Two electrons in an oblate quantum dot

Two electrons in a trap with frequencies 1, 1 and 1.5 have the relative Hamiltonian H = p² + ¼[x² + y² + 2.25z²] + λ/r on ℝ³, in oscillator units, with λ = 2. E₁ ≤ E₂ ≤ … are its triplet levels that are even in z, with angular momentum 1 about that axis.

Bounds, including ρ, are rounded outwards (lower ones down, upper ones up). Gaps come from the printed numbers.

At λ = 0, the levels 1.5(i + ½) + (j + 1), with i even and j = 1, 3, …, begin with 2.75 at (0, 1), 4.75 at (0, 3), 5.75 at (2, 1), 6.75 at (0, 5) and 7.75 at (2, 3). The tangent 2/r ≥ 3/2.35 − r²/2.35³ takes 0.3082 off each squared trap frequency, leaving modes 1.3935 and 0.8317. So E₁ ≥ 3.636 from 1.2766 + 0.5 × 1.3935 + 2 × 0.8317 and E₂ ≥ 5.300 from 1.2766 + 0.5 × 1.3935 + 4 × 0.8317.

Trial functions are rᵏ Y(l, m = 1) exp(−0.3r²), with θ the angle from the z axis and |l| ≤ k ≤ D. H sends rᵏ to [l(l + 1) − k(k + 1)]rᵏ⁻² + λrᵏ⁻¹ + (1.2k + 1.8)rᵏ + (−0.11 + 0.3125 cos²θ)rᵏ⁺², and between l = 1, 3 and 5, cos²θ has diagonal 1/5, 7/15, 19/39 and couplings √(8/175) and √(40/693).

Levels rise with λ, and if Eₙ₊₁ ≥ ρ, a state with mean η < ρ and variance σ² proves Eₙ ≥ η − σ²/(ρ − η). So start from E₅ ≥ 7.75, and raise λ while the Ritz value of E₄ (D = 28) stays under that.
λ | Ritz values just below η | η − σ²/(ρ − η) | from here on
2 | 3.79, 5.66, 6.57 | 7.5762 − (9.5×10⁻¹⁸)/(7.75 − 7.5762) | E₄ ≥ 7.576

At λ = 2, take ρ = 7.576. On the lowest three Ritz vectors, each negative eigenvalue μ of H − ρ against (H − ρ)² gives one of Lehmann's lower bounds ρ + 1/μ, from E₃ down. E₁'s gap is relative to its Coulomb shift 1.04.
D | functions | E₃ | E₂ | E₁ | σ² for E₁ | gap | time
4 | 6 | [6.35, 6.71] | [5.58, 5.74] | [3.7859, 3.7899] | 0.013 | 0.38% | 9 ms
6 | 12 | [6.548, 6.583] | [5.650, 5.663] | [3.78714, 3.78728] | 0.00049 | 0.013% | 10 ms
8 | 20 | [6.5728, 6.5750] | [5.65823, 5.65886] | [3.7872081, 3.7872118] | 1.3×10⁻⁵ | 0.00036% | 20 ms
12 | 42 | [6.5746462, 6.5746487] | [5.65870471, 5.65870539] | [3.787210325, 3.787210327] | 5.9×10⁻⁹ | 1.9×10⁻⁷% | 30 ms
For E₁ alone, ρ = 5.300 would have served too. E₁'s trial state has weights 0.9730, 0.0264, 0.0005 in l = 1, 3, 5, and under 0.0001 in each other l.